Freezing one spin at a time: a lower bound for an 11-site piece of the triangular lattice in the Hubbard model

The sites, with one orbital each, lie on a triangular grid:

 1   2       3
   4   5   6
         7   8   9
              10  11

The 16 nearest-neighbour bonds are 1–2, 4–5–…–11, 1–4, 2–4, 2–5, 3–6, 5–7, 6–8, 8–10 and 9–11. The Hamiltonian is H = −t Σ hᵢⱼ + U Σ nᵢ↑nᵢ↓, where hᵢⱼ = Σσ (c†ᵢσ cⱼσ + h.c.) hops along a bond. Here t = −1 and U = 1, so energies are in units of |t|.

We bound E₀, the lowest energy of this finite lattice model with eight electrons, from below using only 11×11 matrices.

Bounds are rounded outwards (lower ones down, upper ones up), unless marked “about”. Gaps and percentages come from the printed numbers.

The one-electron levels are −2.22058, −1.56155, −1.38036, −1 (twice), −0.72161, 0, 0.31318, 1.79829, 2.56155 and 3.21107, so eight free electrons leave an open shell, with two in the two orbitals at −1. Minimizing the one-body part and the interaction separately gives about −12.32. From above, the best determinant found, which breaks spin symmetry with |n↑ − n↓| up to 0.54, gives −11.052 and a Lanczos vector of spin 0 over 108,900 determinants gives E₀ ≤ −11.180, a correlation energy of 0.128.

Every multiplet has a state with four electrons of each spin. Write H = H↑ + H↓, where H↑ has the up spins' one-body terms and half of the interaction. The down electrons don't move in H↑ (a Falicov–Kimball model), so its minimum is found by freezing them on four sites, raising those by 0.5, and filling the lowest four levels. H↓ has the same minimum. There are 330 patterns, in 98 symmetry classes, and all were bounded in interval arithmetic in <0.01 s. These are the lowest eight and the highest two. A bond is cut if just one of its ends holds a frozen electron.

frozen on | equivalent patterns | bonds cut | moving electrons there | energy ≥
{1, 2, 3, 4} | 2 | 3 | 0.47 | −5.8638
{1, 2, 4, 11} | 2 | 4 | 0.50 | −5.8634
{1, 2, 3, 11} | 4 | 6 | 0.48 | −5.8484
{1, 3, 9, 10} | 2 | 7 | 0.54 | −5.8460
{1, 2, 4, 8} | 2 | 6 | 0.61 | −5.7880
{1, 2, 4, 7} | 2 | 5 | 0.67 | −5.7769
{1, 7, 9, 10} | 2 | 9 | 0.70 | −5.7659
{1, 2, 7, 11} | 4 | 8 | 0.65 | −5.7652
{2, 6, 7, 9} | 4 | 11 | 1.28 | −5.4122
{5, 6, 7, 8} | 1 | 5 | not unique | −5.3856

With {1, 2, 3, 4} frozen, the filled levels are −2.161, −1.425, −1.278 and −1, and the next is −0.533. Before rounding, the filled levels add up to the table's first energy, so E₀ ≥ 2×(−5.8638) = −11.7276. That closes 52% of the distance from −12.32 to the upper bound and leaves 428% of the correlation energy.

Nothing yet makes the frozen and the moving electrons share one density, as the two spins do at Sᶻ = 0 in any multiplet. Adding Σ wᵢ(nᵢ↑ − nᵢ↓) to H↑ and subtracting it from H↓ leaves H unchanged, and keeps the halves mirror images. A moving electron now pays wᵢ and a frozen one −wᵢ. The table gives mean densities per spin and site for the pattern above, each rounded on its own, and tuned values of w, with w₁ = 0.

equivalent sites | frozen | moving | trial state | w
1, 11 | 1/2 | 0.18 | 0.24 | 0
2, 4, 9, 10 | 1/2 | 0.38 | 0.39 | 0.04
3 | 1 | 0.16 | 0.29 | 0.03
5, 8 | 0 | 0.44 | 0.38 | 0.1
6 | 0 | 0.60 | 0.52 | 0.18
7 | 0 | 0.48 | 0.37 | 0.08

lowest patterns now | bonds cut | filled levels' sum ≥ | Σw over the pattern | energy ≥
{2, 4, 6, 8} | 10 | −5.3289 | 0.36 | −5.6889
{1, 2, 4, 8} | 6 | −5.5066 | 0.18 | −5.6866
{2, 4, 7, 8} | 9 | −5.4239 | 0.26 | −5.6839
{2, 3, 4, 8} | 9 | −5.4726 | 0.21 | −5.6826
{1, 2, 4, 6} | 6 | −5.4217 | 0.26 | −5.6817
{3, 5, 6, 7} | 4 | −5.2913 | 0.39 | −5.6813

So E₀ ≥ 2×(−5.6889) = −11.3778, and the gap shrinks by 64%, to 155% of the correlation energy. For other U and electron numbers N the same steps give:

U | N | a lowest pattern at w = 0 | bonds cut | E₀ ≥ | with tuned w | E₀ ≤ (determinant)
−4 | 8 | {2, 4, 6, 8} | 10 | −23.136 | −22.725 | −21.093
0.5 | 8 | {1, 2, 4, 11} | 4 | −12.001 | −11.798 | −11.677
2 | 8 | {1, 2, 3, 4} | 3 | −11.352 | −10.809 | −9.883
4 | 8 | {1, 2, 3, 4} | 3 | −10.938 | −10.217 | −8.384
8 | 8 | {1, 2, 3, 4} | 3 | −10.583 | −9.676 | −7.688
16 | 8 | {1, 2, 3, 4} | 3 | −10.332 | −9.453 | −7.570
1 | 2 | {3} | 1 | −4.415 | −4.324 | −4.287
1 | 4 | {3, 7} | 4 | −7.482 | −7.201 | −7.082
1 | 6 | {1, 2, 9} | 6 | −9.971 | −9.561 | −9.332
1 | 10 | {1, 3, 5, 7, 11} | 10 | −12.983 | −12.271 | −11.829
1 | 12 | {1, 3, 5, 6, 8, 11} | 11 | −13.205 | −12.544 | −12.330
1 | 14 | {2, 3, 4, 6, 7, 9, 10} | 12 | −11.729 | −11.477 | −11.197